Does a sum of classical squares stay positive?

(a) On the line, with [x, p] = i, let H be the Weyl-ordered operator with the symbol h = (2x² + p²)² + (1/2)(xp)². Prove or refute the claim H ≥ 0, and enclose E₀, the infimum of ⟨H⟩.
(b) As in (a), with h = (2x² + p² − 1)² + (1/2)(xp)².
(c) As in (a), with h = (2x² + p² − 3)² + (1/2)(xp)².

Bounds are rounded outwards (lower ones down, upper ones up). Gaps and percentages come from the rounded numbers as printed.

(a) Expanded, h = 4x⁴ + 9x²p²/2 + p⁴. Weyl ordering turns x²p² into px²p − 1/2. So H = p⁴ + (9/2)px²p + 4x⁴ − 9/4.

H is real, so take ψ real. Products are reduced by parts: ∫fψψ′ = −½∫f′ψ², ∫fψ′ψ″ = −½∫f′ψ′² and ∫fψψ″ = ∫(½f″ψ² − fψ′²).

The squares
  ‖ψ″ − 2x²ψ + (11/8)ψ‖² = ⟨p⁴ + 4px²p − (11/4)p² + 4x⁴ − (11/2)x² − 135/64⟩
  (1/2)‖xψ′‖² = ⟨(1/2)px²p⟩
  (11/4)‖ψ′ + (31/22)xψ‖² = ⟨(11/4)p² + (961/176)x² − 31/8⟩
  (7/176)‖xψ‖² = ⟨(7/176)x²⟩
add up to ⟨H − 239/64⟩, so E₀ ≥ 239/64 > 3.7343.

Mixing xψ′ into the squares does better:
  ‖ψ″ + 2x²ψ + (29/10)xψ′ + (29/20)ψ‖² = ⟨p⁴ + (441/100)px²p − (29/5)p² + 4x⁴ − (58/5)x² + 759/400⟩
  (9/100)‖xψ′ + (1/2)ψ‖² = ⟨(9/100)px²p − 9/400⟩
  (29/5)‖ψ′ + (41/29)xψ‖² = ⟨(29/5)p² + (1681/145)x² − 41/5⟩
  (1/145)‖xψ‖² = ⟨(1/145)x²⟩
These add up to ⟨H − 163/40⟩, so E₀ ≥ 163/40 = 4.075.

The state e^(−7x²/10) has ⟨p⁴⟩ = 147/100, ⟨px²p⟩ = 3/4 and ⟨x⁴⟩ = 75/196, so E₀ ≤ 147/100 + 27/8 + 75/49 − 9/4 = 40431/9800 < 4.1257.

So 4.0750 ≤ E₀ ≤ 4.1257, a gap of 1.2% of |E₀|. Numerically (uncertified) E₀ ≈ 4.12273. On the same scale the lower bounds 3.7343 and 4.0750 miss it by 9.4% and 1.2%, and the upper by 0.072%. The claim holds here. It can fail: the symbol x²p² gives px²p − 1/2, whose infimum is −1/4.

(b) Expanded, h = 4x⁴ + 9x²p²/2 + p⁴ − 4x² − 2p² + 1. So H = p⁴ + (9/2)px²p − 2p² + 4x⁴ − 4x² − 5/4.

The squares
  ‖ψ″ − 2x²ψ + (7/5)ψ‖² = ⟨p⁴ + 4px²p − (14/5)p² + 4x⁴ − (28/5)x² − 51/25⟩
  (1/2)‖xψ′‖² = ⟨(1/2)px²p⟩
  (4/5)‖ψ′ + (11/8)xψ‖² = ⟨(4/5)p² + (121/80)x² − 11/10⟩
  (7/80)‖xψ‖² = ⟨(7/80)x²⟩
add up to ⟨H − 189/100⟩, so E₀ ≥ 189/100 = 1.89.

The state e^(−3x²/4) has ⟨p⁴⟩ = 27/16, ⟨px²p⟩ = 3/4, ⟨p²⟩ = 3/4, ⟨x⁴⟩ = 1/3 and ⟨x²⟩ = 1/3, so E₀ ≤ 27/16 + 27/8 − 3/2 + 4/3 − 4/3 − 5/4 = 37/16 < 2.313.

So 1.890 ≤ E₀ ≤ 2.313, a gap of 18% of |E₀|. Numerically (uncertified) E₀ ≈ 2.2939. On the same scale the lower bound misses it by 18%, and the upper by 0.83%. The claim holds here.

(c) Expanded, h = 4x⁴ + 9x²p²/2 + p⁴ − 12x² − 6p² + 9. So H = p⁴ + (9/2)px²p − 6p² + 4x⁴ − 12x² + 27/4.

The squares
  ‖ψ″ − 2x²ψ + 3ψ‖² = ⟨p⁴ + 4px²p − 6p² + 4x⁴ − 12x² + 5⟩
  (1/2)‖xψ′‖² = ⟨(1/2)px²p⟩
add up to ⟨H − 7/4⟩, so E₀ ≥ 7/4 = 1.75.

Mixing xψ′ into the squares does better:
  ‖ψ″ + (71/40)x²ψ + (11/4)xψ′ + (13/8)ψ‖² = ⟨p⁴ + (321/80)px²p − 6p² + (5041/1600)x⁴ − (71/8)x² + 551/320⟩
  (1359/1600)‖x²ψ + (110/151)xψ′ − (1015/1359)ψ‖² = ⟨(1089/2416)px²p + (1359/1600)x⁴ − (25/8)x² + 81403/86976⟩
  (111/3020)‖xψ′ + (1/2)ψ‖² = ⟨(111/3020)px²p − 111/12080⟩
These add up to ⟨H − 2953/720⟩, so E₀ ≥ 2953/720 > 4.10.

The state e^(−3x²/4) has ⟨p⁴⟩ = 27/16, ⟨px²p⟩ = 3/4, ⟨p²⟩ = 3/4, ⟨x⁴⟩ = 1/3 and ⟨x²⟩ = 1/3, so E₀ ≤ 27/16 + 27/8 − 9/2 + 4/3 − 4 + 27/4 = 223/48 < 4.65.

So 4.10 ≤ E₀ ≤ 4.65, a gap of 13% of |E₀|. Numerically (uncertified) E₀ ≈ 4.158. On the same scale the lower bounds 1.75 and 4.10 miss it by 58% and 1.4%, and the upper by 12%. The claim holds here.